Contact forces on a line: energy bounds for ABC with masses 3 : 2 : 4

Particles on a continuous line, at zero total momentum, have H = Σpᵢ²/2mᵢ − Σgᵢⱼ δ(xᵢ − xⱼ), with ħ = 1, masses m_A = 3, m_B = 2 and m_C = 4, and couplings g_AC = 2, g_BC = 1 and g_AB = 1, 2 or 5. Bound the bottom E of the spectrum of ABC, and test its stability.

Bounds given as decimals are rounded outwards (lower ones down, upper ones up), and decimal values of ε down. Percentages come from the printed numbers.

Pairs. If the kinetic energy is shared out as Σaᵢⱼpᵢⱼ², with pᵢⱼ conjugate to xᵢ − xⱼ, each attractive pair contributes at least −g²/4a. With μ the reduced mass, the naive a = 1/(4μ) drops the pairs' overall motion, and Hall and Post's a = (mᵢ + mⱼ)/(2μΣm) does not. Their optimized version also mixes spectators' momenta into each pᵢⱼ (particles are numbered alphabetically). Percentages are gaps to the best upper bound, relative to its size.
For g_AB = 1, the attractive pairs AB, AC and BC get a = (5/24, 7/48, 3/16) and E ≥ −6/5 − 48/7 − 4/3 ≥ −9.391 (65%), or a = (25/108, 49/216, 1/4) and E ≥ −27/25 − 216/49 − 1 ≥ −6.489 (14%). With p₁₂ = (p₁ − p₂)/2 + (6/23)p₃, p₁₃ = (p₁ − p₃)/2 − (1/20)p₂ and p₂₃ = (p₂ − p₃)/2 − (13/44)p₁, the shares can be a = (0.2084, 0.2714, 0.1993), rounded down, and E ≥ −6.139 (7.7%).
For g_AB = 2, the attractive pairs AB, AC and BC get a = (5/24, 7/48, 3/16) and E ≥ −24/5 − 48/7 − 4/3 ≥ −12.991 (59%), or a = (25/108, 49/216, 1/4) and E ≥ −108/25 − 216/49 − 1 ≥ −9.729 (19%). With p₁₂ = (p₁ − p₂)/2 + (1/5)p₃, p₁₃ = (p₁ − p₃)/2 + (1/20)p₂ and p₂₃ = (p₂ − p₃)/2 − (5/32)p₁, the shares can be a = (0.30085, 0.24650, 0.15301), rounded down, and E ≥ −9.015 (10%).
For g_AB = 5, the attractive pairs AB, AC and BC get a = (5/24, 7/48, 3/16) and E ≥ −30 − 48/7 − 4/3 = −802/21 (73%), or a = (25/108, 49/216, 1/4) and E ≥ −27 − 216/49 − 1 = −1588/49 (47%). With p₁₂ = (p₁ − p₂)/2 + (2/15)p₃, p₁₃ = (p₁ − p₃)/2 + (6/23)p₂ and p₂₃ = (p₂ − p₃)/2 + (4/27)p₁, the shares can be a = (0.3925, 0.1949, 0.1047), rounded down, and E ≥ −23.45 (6.3%).

Orderings. Cut space into the orderings of the particles, and split each contact's g into shares y and y′ for the two orderings that meet there. In one ordering, give the particles numbers u that step up by y from left to right. Completing the squares |∂ᵢΨ + 2mᵢuᵢΨ|², with Σmu shifted to 0, absorbs those shares and leaves the energy ε = −2[Σmu² − (Σmu)²/Σm], so E ≥ min ε. One choice is y = g/2. Another is Barta's, 2mᵢuᵢ = −∂ᵢ ln ψ for ψ = exp(−Σκᵢⱼ|xᵢ − xⱼ|) with κ = μg, and then ε is ψ's local energy. Mirror images are counted together.
For g_AB = 1, κ = 6/5 (AB), 24/7 (AC) and 4/3 (BC).
ordering | ε for y = g/2 | 2mu from ψ | its ε
ABC | −31/9 | −162/35, −2/15, 100/21 | −6.410
ACB | −55/9 | −162/35, 44/21, 38/15 | −5.724
BAC | −7 | −38/15, −78/35, 100/21 | −79/15
Halving is limited by BAC, where u = (0, 1/2, 3/2) and E ≥ −2[39/4 − (15/2)²/9] = −7 (23%). Barta's choice is limited by ABC, and gives E ≥ −6.410 (12%).
For g_AB = 2, κ = 12/5 (AB), 24/7 (AC) and 4/3 (BC).
ordering | ε for y = g/2 | 2mu from ψ | its ε
ABC | −70/9 | −204/35, 16/15, 100/21 | −8.781
ACB | −55/9 | −204/35, 44/21, 56/15 | −9.696
BAC | −100/9 | −56/15, −36/35, 100/21 | −6.496
Halving is limited by BAC, where u = (0, 1, 2) and E ≥ −2[19 − 11²/9] = −100/9 (36%). Barta's choice is limited by ACB, and gives E ≥ −9.696 (18%).
For g_AB = 5, κ = 6 (AB), 24/7 (AC) and 4/3 (BC).
ordering | ε for y = g/2 | 2mu from ψ | its ε
ABC | −295/9 | −66/7, 14/3, 100/21 | −485/21
ACB | −55/9 | −66/7, 44/21, 22/3 | −605/21
BAC | −295/9 | −22/3, 18/7, 100/21 | −365/21
Halving is limited by ABC, where u = (0, 5/2, 3) and E ≥ −2[97/2 − 17²/9] = −295/9 (49%). Barta's choice is limited by ACB, and gives E ≥ −605/21 (31%).

Best shares. Maximizing min ε, with y + y′ ≥ g at each contact, is a convex problem, whose solution is rounded here. The last column compares its multipliers with the orderings' probabilities in the best one-term trial state, each rounded so that they add up to 1. For g_AB = 1:
ordering | y | ε | probability
ABC | 0.692, 0.597 | −5.703 | 0.231 / 0.217
ACB | 1.013, 0.403 | −5.699 | 0.398 / 0.400
BAC | 0.308, 0.987 | −5.706 | 0.371 / 0.383
So E ≥ −5.706, and with six decimals in y, E ≥ −5.7022 (0.074%, 0.06 s).
For g_AB = 2:
ordering | y | ε | probability
ABC | 1.16, 0.364 | −8.224 | 0.270 / 0.264
ACB | 1.124, 0.636 | −8.219 | 0.366 / 0.347
BAC | 0.84, 0.876 | −8.223 | 0.364 / 0.389
So E ≥ −8.224, and with six decimals in y, E ≥ −8.221 (0.33%, 0.02 s).
For g_AB = 5:
ordering | y | ε | probability
ABC | 2.577, −0.363 | −22.17 | 0.338 / 0.340
ACB | 1.62, 1.363 | −22.17 | 0.278 / 0.244
BAC | 2.423, 0.38 | −22.19 | 0.384 / 0.416
So E ≥ −22.19, and with six decimals in y, E ≥ −22.17 (0.50%, 0.02 s).

Upper bounds. The state exp(−Σ c × gap between neighbours) is continuous if each rate c depends only on the two groups that the gap separates, and an ordering then has weight Π1/c, as does its mirror image.
For g_AB = 1, ψ has c = 162/35 (A|BC), 38/15 (B|AC) and 100/21 (C|AB), and the weighted mean of its unrounded ε gives E ≤ −5.692. Rates (4.6, 2.6, 4.8) give −5.6953, and a sum of six such terms gives −5.6980 (0.8 s).
For g_AB = 2, ψ has c = 204/35 (A|BC), 56/15 (B|AC) and 100/21 (C|AB), and the weighted mean of its unrounded ε gives E ≤ −8.154. Rates (5.6, 3.8, 5) give −8.178, and a sum of six such terms gives −8.194 (0.6 s).
For g_AB = 5, ψ has c = 66/7 (A|BC), 22/3 (B|AC) and 100/21 (C|AB), and the weighted mean of its ε gives E ≤ −21.85. Rates (9.2, 7.5, 5.4) give −21.98, and a sum of six such terms gives −22.06 (1.3 s).

Result. The same method bounds the fragments, whose energies are the break-up thresholds. For g_AB = 1, −5.7022 ≤ E ≤ −5.6980. The thresholds obey E(AC) ≥ −24/7, E(BC) ≥ −2/3 and E(AB) ≥ −3/5, so ABC is stable by at least 2.2. For g_AB = 2, −8.221 ≤ E ≤ −8.194. The thresholds obey E(AC) ≥ −24/7, E(AB) ≥ −12/5 and E(BC) ≥ −2/3, so ABC is stable by at least 4.7. For g_AB = 5, −22.17 ≤ E ≤ −22.06. The thresholds obey E(AB) ≥ −15, E(AC) ≥ −24/7 and E(BC) ≥ −2/3, so ABC is stable by at least 7.0.